Local energies of the spin-1 Ising chain with a field along x

Each site n ∈ ℤ has a spin Sₙ of length 1 (ħ = 1), and

H = Σₙ [−SᶻₙSᶻₙ₊₁ − 1.5 Sˣₙ].

Bound the ground-state energy per site, e, by Barta's inequality with Jastrow functions.

Bounds are rounded outwards (lower ones down, upper ones and ⟨H⟩ up), but a fraction's decimal after ≈ is rounded to the nearest. Gaps come from the printed bounds.

No off-diagonal element in the z basis is positive. The ground state is then nonnegative, so for any ψ > 0, e is an average of the local energy Hψ/ψ per site over configurations, and at least its minimum. For spins of length s and z component m, put ψ = φ Π √binomial(2s, s + m). A step from m to m ± 1 then contributes s ∓ m in place of a square root. In patterns, +, 0 and − are m = 1, 0 and −1.

For φ = 1 the local energy is −2.5 on the repeated pattern +, −1.5 on 0, −0.5 on +−, −11/6 on ++0 and −2 on +++0, and a search of all patterns finds nothing lower than −2.5.

For φ = Πₙ u^((Sᶻₙ)²), lowering Sᶻₙ multiplies φ by u^(−2Sᶻₙ + 1) (with the values before the move).

pattern | local energy | at u = 7/5
+ | −1 − 1.5u⁻¹ | −2.0714
0 | −1.5u | −2.1000
+0 | −0.75(u⁻¹ + u) | −1.5857
+− | 1 − 1.5u⁻¹ | −0.0714
+000 | −0.375u⁻¹ − 1.125u | −1.8429

Each piece of the local energy depends on at most two consecutive spins, so a configuration is a path through overlapping words, and the lowest is a cycle. The table shows a few, including the lowest from a search of them all, the pattern 0, so e ≥ −2.1. In units of 1/70, the pieces that depend on a word's last spin and on none later add up to −145 on ++, −147 on +0, −5 on +−, −75 on 0+, −147 on 00, −75 on 0−, −5 on −+, −147 on −0, −145 on −−. Each is at least −147.

For φ = Πₙ u^((Sᶻₙ)²) v^(SᶻₙSᶻₙ₊₁), lowering Sᶻₙ multiplies φ by u^(−2Sᶻₙ + 1) v^(−Sᶻₙ₋₁ − Sᶻₙ₊₁).

pattern | local energy | at u = 9/8, v = 7/5
+ | −1 − 1.5u⁻¹v⁻² | −1.6803
0 | −1.5u | −1.6875
+0 | −0.75u⁻¹ − 0.375(uv⁻² + uv²) | −1.7088
+− | 1 − 1.5u⁻¹v² | −1.6133

With words of three spins, the search finds no cycle below the pattern +0, so e ≥ −1.7088.

For φ = Πₙ u^((Sᶻₙ)²) v^(SᶻₙSᶻₙ₊₁) w^(SᶻₙSᶻₙ₊₂), lowering Sᶻₙ multiplies φ by u^(−2Sᶻₙ + 1) v^(−Sᶻₙ₋₁ − Sᶻₙ₊₁) w^(−Sᶻₙ₋₂ − Sᶻₙ₊₂).

pattern | local energy | at u = 10/9, v = 4/3, w = 15/14
+ | −1 − 1.5u⁻¹v⁻²w⁻² | −1.6615
0 | −1.5u | −1.6667
+0 | −0.75u⁻¹w⁻² − 0.375(uv⁻² + uv²) | −1.5631
+− | 1 − 1.5u⁻¹v²w⁻² | −1.0907
++0 | −1/3 − u⁻¹v⁻¹w⁻¹ − 0.25(uv⁻²w⁻² + uv²w²) | −1.6663
++00 | −0.25 − 0.75u⁻¹v⁻¹ − 0.375(uv⁻¹w⁻² + uvw²) | −1.6662

With words of five spins, the search finds no cycle below the pattern 0, so e ≥ −5/3 ≈ −1.6667.

A matrix-product state of bond dimension 32 gives e ≤ −1.608. Each row below optimizes one factor for every product of z components of its type and of even degree. The factors printed above were simplified, so a row of the same type can do better. A gap is the distance to −1.608 as a fraction of |e| ≈ 1.608.

products | factors | e ≥ | gap | some lowest patterns | ⟨H⟩ in ψ | time
one site | 1 | −2.082 | 29% | +, 0 | −1.423 | 0.01 s
pairs, distance ≤ 1 | 2 | −1.695 | 5.4% | +, 0, +0 | −1.597 | 0.01 s
pairs, distance ≤ 2 | 3 | −1.666 | 3.6% | +, 0, ++0 | −1.6020 | 0.01 s
pairs, distance ≤ 3 | 4 | −1.654 | 2.9% | +++0, ++00, +++00 | −1.6065 | 0.02 s
pairs, distance ≤ 4 | 5 | −1.640 | 2.0% | ++0, 0−−, +++0 | not computed | 0.1 s
degree ≤ 4, distance ≤ 2 | 8 | −1.641 | 2.1% | +, 0, − | −1.6061 | 0.03 s
degree ≤ 4, distance ≤ 3 | 17 | −1.627 | 1.2% | +, 0, − | −1.60716 | 0.1 s

So local energies and that state give −1.627 ≤ e ≤ −1.608. The lower bound comes from the optimized factors of the row “degree ≤ 4, distance ≤ 3”, by a separate certificate that is not printed. For comparison, locally translation-invariant density matrices on four spins give e ≥ −1.624 (0.1 s), a gap of 0.016, which is 1.2 times narrower than the 0.019 of local energies. Altogether, with those density matrices, −1.624 ≤ e ≤ −1.608.